Lattice gas on a chain with the infinite-range repulsion 1296/r⁴, altered at short range

Each site of an infinite chain holds at most one classical particle, and every pair at distance r costs V(r) = 1296/r⁴, except that V(2) = 16. Bound the least energy per site, E₀, over all configurations of density θ = 3/11, 3/10, 3/5 or 3/4.

Bounds, including those on the terms of a sum, are rounded outwards (lower ones down, upper ones up) after allowing for numerical error, so even a round value can move by one in the last place. Gaps come from the printed bounds.

Number the particles along the chain. The distance from one to its k-th successor is an integer with mean k/θ. If a potential U is convex, Jensen's inequality says that it costs least when that distance takes only the two nearest integers. Summing over k gives Hubbard's lower bound.

Here V = 1296, 16, 16, 81/16, 2.0736, 1, … is not convex, as its second difference is −175/16 at r = 3. The greatest convex U below V differs from it in U(3) = 337/32.

Another bound treats distances below R exactly, by a linear program over the frequencies of R-site windows. The positive tail can be dropped, or kept as a convex potential by extending it linearly inwards. For R = 3 the extension is 303/8 and 431/16 at r = 1 and 2, which leaves 10065/8 and −175/16 for the windows. Hubbard's bound on the convex part is then added to theirs.

At θ = 3/11, k = 1 to 3 cost at least (U(3) + 2U(4))/3 ≥ 6.8854, (2U(7) + U(8))/3 ≥ 0.4653 and U(11) ≥ 0.0885 per particle. Each further 3 in k adds 11 to the distances, and all those terms add at least 0.0540. The sum, times θ, gives E₀ ≥ 2.0436. The most even pattern, 10010001000 repeated, has E ≤ 2.5408. Domains that repeat 1000 on 2/11 and 101000100010001000 on 9/11 of the chain do better, with E ≤ 2.0676. So Hubbard's bound leaves a gap of 1.2% of that energy. The table gives the lower bounds from windows, with their gaps.

R | tail dropped | tail kept
3 | 0 (100%) | −0.4422 (121%)
6 | 1.8778 (9.2%) | 2.0436 (1.2%)
8 | 1.9687 (4.8%) | 2.0651 (0.12%)
10 | 2.0262 (2.0%) | 2.0651 (0.12%)

So 2.0651 ≤ E₀ ≤ 2.0676.

At θ = 3/10, k = 1 to 3 cost at least (2U(3) + U(4))/3 ≥ 8.7083, (U(6) + 2U(7))/3 ≥ 0.6931 and U(10) = 0.1296 per particle. Each further 3 in k adds 10 to the distances, and all those terms add at least 0.0791. The sum, times θ, gives E₀ ≥ 2.8830. The most even pattern, 1001001000 repeated, has E ≤ 3.9769. Repeating 1010001000 does better, with E ≤ 2.9075. So Hubbard's bound leaves a gap of 0.84%.

R | tail dropped | tail kept
3 | 0 (100%) | 0.6955 (76%)
6 | 2.6124 (10%) | 2.8830 (0.84%)
8 | 2.8124 (3.3%) | 2.9067 (0.028%)
10 | 2.8441 (2.2%) | 2.9067 (0.028%)

So 2.9067 ≤ E₀ ≤ 2.9075.

At θ = 3/5, k = 1 to 3 cost at least (U(1) + 2U(2))/3 ≥ 442.666, (2U(3) + U(4))/3 ≥ 8.708 and U(5) ≥ 2.073 per particle. Each further 3 in k adds 5 to the distances, and all those terms add at least 1.303. The sum, times θ, gives E₀ ≥ 272.85. The most even pattern, 11010 repeated, has E ≤ 275.04. Repeating 1110101010 does better, with E ≤ 274.36. So Hubbard's bound leaves a gap of 0.55%.

R | tail dropped | tail kept
3 | 265.60 (3.2%) | 272.85 (0.55%)
6 | 273.34 (0.37%) | 274.32 (0.015%)
8 | 273.95 (0.15%) | 274.35 (0.0036%)
10 | 274.15 (0.077%) | 274.35 (0.0036%)

So 274.35 ≤ E₀ ≤ 274.36, which meet to within rounding.

At θ = 3/4, k = 1 to 3 cost at least (2U(1) + U(2))/3 ≥ 869.3333, (U(2) + 2U(3))/3 ≥ 12.3541 and U(4) = 5.0625 per particle. Each further 3 in k adds 4 to the distances, and all those terms add at least 3.2245. The sum, times θ, gives E₀ ≥ 667.48. The most even pattern, 1110 repeated, has E ≤ 670.22. No period of up to 18 sites does better. So Hubbard's bound leaves a gap of 0.41%.

R | tail dropped | tail kept
3 | 656.00 (2.1%) | 667.48 (0.41%)
6 | 668.83 (0.21%) | 670.21 (0.0015%)
8 | 669.60 (0.093%) | 670.21 (0.0015%)
10 | 669.93 (0.043%) | 670.21 (0.0015%)

So 670.21 ≤ E₀ ≤ 670.22, which meet to within rounding.

The linear programs took 0.6 s.